Building the Kantorovich potential of four electrons on 8 sites of a face-centred cubic lattice

A finite lattice model has four electrons, at most one per site. With coordinates in units of 1/√2, the sites are A (1,1,0), B (1,2,1), C (0,3,1), D (2,0,2), E (1,1,2), F (3,1,2), G (1,3,2), H (3,0,3). The Coulomb pair energy 120/r is rounded to w = 120, 85, 69, 60, 54, 49, 45, 36 at squared distances r² = 1, 2, 3, 4, 5, 6, 7, 11. The mean occupations are ρ = A 0.55, B 0.55, C 0.2, D 0.65, E 0.5, F 0.7, G 0.15, H 0.7. A plan is a mixture of configurations (lists of occupied sites) with these means, and V is the least mean repulsion of any plan. No quantum state with these occupations has less.

The pair energies are
    B   C  D   E   F   G   H
A 120  69 69  85  60  60  45
B     120 69 120  69 120  49
C         45  69  45 120  36
D            120 120  54 120
E                 85  85  69
F                     60 120
G                         45

Given any potential u on the sites, call a configuration's repulsion minus its sum of u its net energy. If c is the lowest of the 70 net energies, averaging gives V ≥ c + Σ u_i ρ_i. Start from the potential of ρ less the one unit of charge nearest the site (its own first), rounded: u = A 196, B 241, C 152, D 279, E 265, F 257, G 176, H 226. The lowest is ADFG, with c = 423 − 196 − 279 − 257 − 176 = −485, so V ≥ −485 + 949.1 = 464.1.

If every lowest configuration has at most k electrons in a set S, but ρ(S) > k, raising u on S by δ gains δ(ρ(S) − k), until a fuller configuration ties. Each step scans many sets for an S with a large gain. It lists the configurations that are lowest, then one that ties with them soonest and its present net energy.
1. S = BCDE has ρ = 1.9 but gets 1 from ADFG. BEFH has 2 there, at 512 − 241 − 265 − 257 − 226 = −477, so δ = 8. Now u = (196, 249, 160, 287, 273, 257, 176, 226), c = −493, V ≥ 471.3.
2. S = ABDE has ρ = 2.25 but gets 2 from ADFG, BEFH, CDEF. BDEH has 3 there, at 547 − 249 − 287 − 273 − 226 = −488, so δ = 5. Now u = (201, 254, 160, 292, 278, 257, 176, 226), c = −503, V ≥ 472.55.
3. S = DFH has ρ = 2.05 but gets 2 from ADFG, BDEH, BEFH, CDEF. BDFH has 3 there, at 547 − 254 − 292 − 257 − 226 = −482, so δ = 21. Now u = (201, 254, 160, 313, 278, 278, 176, 247), c = −545, V ≥ 473.6.
4. S = ADEFH has ρ = 3.1 but gets 3 from ADFG, BDEH, BDFH, BEFH, CDEF. AEFH has 4 there, at 464 − 201 − 278 − 278 − 247 = −540, so δ = 5. Now u = (206, 254, 160, 318, 283, 283, 176, 252), c = −560, V ≥ 474.1.
5. S = ABC has ρ = 1.3 but gets 1 from ADFG, AEFH, BDEH, BDFH, BEFH, CDEF. ACDF has 2 there, at 408 − 206 − 160 − 318 − 283 = −559, so δ = 1. Now u = (207, 255, 161, 318, 283, 283, 176, 252), c = −561, V ≥ 474.4.
6. S = ABCGH has ρ = 2.15 but gets at most 2 from ACDF, ADFG, AEFH, BDEH, BDFH, BEFH, CDEF. ABDH has 3 there, at 472 − 207 − 255 − 318 − 252 = −560, so δ = 1. Now u = (208, 256, 162, 318, 283, 283, 177, 253), c = −563, V ≥ 474.55.

The lowest configurations can now be mixed into ρ, and such a plan attains the bound:
probability | configuration | repulsion | sum of u
0.25 | BEFH | 120 + 69 + 49 + 85 + 69 + 120 = 512 | 1075
0.2 | ACDF | 69 + 69 + 60 + 45 + 45 + 120 = 408 | 971
0.15 | BDEH | 69 + 120 + 49 + 120 + 120 + 69 = 547 | 1110
0.1 | ABDH | 120 + 69 + 45 + 69 + 49 + 120 = 472 | 1035
0.1 | ADFG | 69 + 60 + 60 + 120 + 54 + 60 = 423 | 986
0.1 | AEFH | 85 + 60 + 45 + 85 + 69 + 120 = 464 | 1027
0.05 | ADGH | 69 + 60 + 45 + 54 + 120 + 45 = 393 | 956
0.05 | BDFH | 69 + 69 + 49 + 120 + 120 + 120 = 547 | 1110
Hence V = 0.25·512 + 0.2·408 + 0.15·547 + 0.1·472 + 0.1·423 + 0.1·464 + 0.05·393 + 0.05·547 = 474.55, which is 100.21 below the mean field, Σ_{i<j} w_ij ρ_i ρ_j = 574.76. Relative to that 100.21, the gap was 10% initially, 3.2% after step 1, 0.95% after step 3 and 0.15% after step 5.

A state with this density exceeds V by its mean net energy above c. The next configurations are CDEF (1 above), ABDF (5 above), ACDH (6 above), BDEF (6 above), CDEH (6 above) and CEFH (6 above). So any state with this density, quantum or classical, whose repulsion is at most 474.65 has at least 90% of its probability on the eight lowest ones.